Ground-state conditions on ⟨Z⟩ for the spin-1/2 XY model in a field on a six-coordinated tetragonal net, J = (−1, 0.8), h = 3

Spins 1/2 with Pauli matrices X, Y, Z sit on an infinite six-coordinated tetragonal net. Its 3D cell has four sites (A1 to A4), and A3(0,0,−1) is A3 shifted by (0,0,−1) cells. Each cell's twelve bonds form two symmetry classes:
class 1, J₁ = −1: A1–A3(0,0,−1), A1–A3(0,0,2), A2–A4(1,0,1), A2–A4(1,0,−2) (making chains)
class 2, J₂ = 0.8: A1–A2, A1–A2(−1,0,0), A1–A4, A1–A4(0,−1,0), A2–A3, A2–A3(0,1,0), A3–A4(0,−1,−1), A3–A4(1,−1,−1) (making a connected net)
H = Σ J (XᵢXⱼ + YᵢYⱼ) − h Σ Zᵢ counts each bond once, with h = 3. Bound m, the mean of ⟨Z⟩ over the sites, from both sides, for every periodic state that has the least energy per site, e.

Bounds and ranges are rounded outwards (lower ends down, upper ends up), and a tiny safety margin can shift even round values. Widths and percentages come from the printed numbers.

Let t₁, t₂ be the means of ⟨XX + YY⟩ over each class and m that of ⟨Z⟩ over the sites. Then e = −t₁ + 1.6 t₂ − 3m. Averaged over spin rotations about z, a bond has ⟨XX⟩ = ⟨YY⟩ = t/2. A ground state is stationary, ⟨[H, O]⟩ = 0 for any local O. It is also stable, ⟨P†[H, P]⟩ ≥ 0, as no local operator P can lower its energy (Bratteli–Kishimoto–Robinson). Both conditions are linear in the state, so they survive averaging over symmetries.

Call A1 site 0 and its neighbours A3(0,0,−1), A3(0,0,2), A2, A4, A2(−1,0,0), A4(0,−1,0) sites 1 to 6. Then
  [H, X₀]/2i = −3Y₀ + Z₀Y₁ + Z₀Y₂ − 0.8 Z₀Y₃ − 0.8 Z₀Y₄ − 0.8 Z₀Y₅ − 0.8 Z₀Y₆
  [H, Y₀]/2i = 3X₀ − Z₀X₁ − Z₀X₂ + 0.8 Z₀X₃ + 0.8 Z₀X₄ + 0.8 Z₀X₅ + 0.8 Z₀X₆
For P = aX₀ + ibY₀, stability reads a²(3m + t₁ − 1.6 t₂) + 2ab(−3) + b²(3m + t₁ − 1.6 t₂) ≥ 0 for all real a and b. In particular a = ±b gives 6m + 2t₁ − 3.2 t₂ − 6 ≥ 0 and 6m + 2t₁ − 3.2 t₂ + 6 ≥ 0.

Any state bounds e from above. These repeat a unit along the given cell vectors, perhaps with commuting or disjoint gates on top, so that interval arithmetic can evaluate them on the infinite lattice.
optimized unit | repeated by | e ≤
four unentangled spins | (1,0,0) (0,1,0) (0,0,1) | −3.4653
four spins with 12 commuting gates exp(−iθSᶻSᶻ), one a bond, in local axes | (1,0,0) (0,1,0) (0,0,1) | −3.5222
one 16-site cluster | (1,0,2) (1,0,−2) (0,1,2) | −3.4935
one 16-site cluster joined by four 4-site gates | (1,0,2) (1,0,−2) (0,1,2) | −3.5092

The matrix ⟨P†Q⟩ over any list of operators is positive semidefinite in every state. A ground state averaged over symmetries keeps its energy, so entries can be equated under translations and 8 point operations, and many vanish or coincide by spin symmetries and time reversal. Optimizing over the remaining entries, or moments, is a semidefinite program, whose dual certificate is verified in interval arithmetic. The list is centred on A1, with 1 included, and reach is the sum of an operator's sites' distances from the centre, in bonds. This positivity uses X, Y, Z to reach 2 (111); H's own bond strings to reach 1 (12); other Pauli strings on bonds to reach 1 (42). Stability uses X, Y, Z to reach 1 (21); bond strings to reach 1 (54). The equations come from those short products O of two listed operators whose commutator needs no new moment. Each row minimizes and maximizes m, and also e where no trial energy is assumed.
row | constraints | moments | equations | m | width, of the possible 2 | e | seconds for m
1 | positivity, and e at most the unentangled state's | 506 | 0 | 0.248 to 0.776 | 26% | ≥ −3.6665 | 0.5
2 | positivity, and e at most the best trial state's | 506 | 0 | 0.289 to 0.737 | 22% | ≥ −3.6665 | 0.5
3 | positivity and stationarity, with no trial state | 506 | 7 | −1.000 to 1.000 | 100% | −3.6665 to 3.5595 | 0.3
4 | row 3, and stability for P on one site | 506 | 7 | 0.030 to 1.000 | 49% | −3.6665 to −2.9999 | 0.5
5 | row 3, and stability for sums of one-site operators | 506 | 7 | 0.265 to 1.000 | 37% | −3.6665 to −2.9999 | 0.5
6 | row 5, with bond strings in those sums | 831 | 28 | 0.350 to 1.000 | 33% | −3.6665 to −2.9999 | 1
7 | row 6 without stationarity | 831 | 0 | 0.350 to 1.000 | 33% | −3.6665 to −2.9999 | 1
8 | row 6, and e at most the best trial state's | 831 | 28 | 0.375 to 0.737 | 18% | ≥ −3.6665 | 2
9 | row 8 with longer lists | 3072 | 28 | 0.427 to 0.712 | 14% | ≥ −3.6133 | 38

Row 9 takes three-spin products to reach 2 (405) for positivity. The trial energy alone (row 2) leaves a window of 0.448, stability and stationarity alone (row 6) leave 0.65, and together (row 8) they leave 0.362. With no wavefunction at all, the conditions prove e ≤ −2.9999, which is weaker than even the unentangled state.

The rows' certificates aren't printed. Row 9 gives the best lower bound on e, and a trial state the best upper one. So −3.6133 ≤ e ≤ −3.5222, which is 0.0569 to 0.1480 below the unentangled state's −3.4653. Diagonalizing 16 sites with periods (1,0,1) (0,1,2) (0,1,−2) gives an uncertified −3.6234, which the lower bound rules out for the infinite lattice.
The result is 0.427 ≤ m ≤ 0.712, from row 9. The unentangled state has 0.577, and the best trial state has 0.539. Row 8 also bounds other symmetry-averaged means:
mean | proved range
t₁ | 0.496 to 1.053
t₂ | −0.961 to −0.497
XX on A1–A3 (2 steps apart) | 0.140 to 0.529
XX on A1–A2(0,0,−1) (2 steps apart) | −0.505 to −0.205
XX on A1–A1(0,0,1) (3 steps apart) | 0.087 to 0.598
XX on A1–A2(0,0,1) (3 steps apart) | −0.565 to −0.048

At other fields, row 6 needs no trial state to give:
h | m | e | width of e's range, relative to its lower end
1 | −0.240 to 0.690 | −2.9897 to −0.9999 | 67%
2 | 0.079 to 0.956 | −3.2387 to −1.9999 | 38%
4 | 0.563 to 1.000 | −4.2704 to −3.9999 | 6.3%
5 | 0.749 to 1.000 | −5.0293 to −4.9999 | 0.58%
7 | 0.999 to 1.000 | −7.0002 to −6.9998 | 0.0057%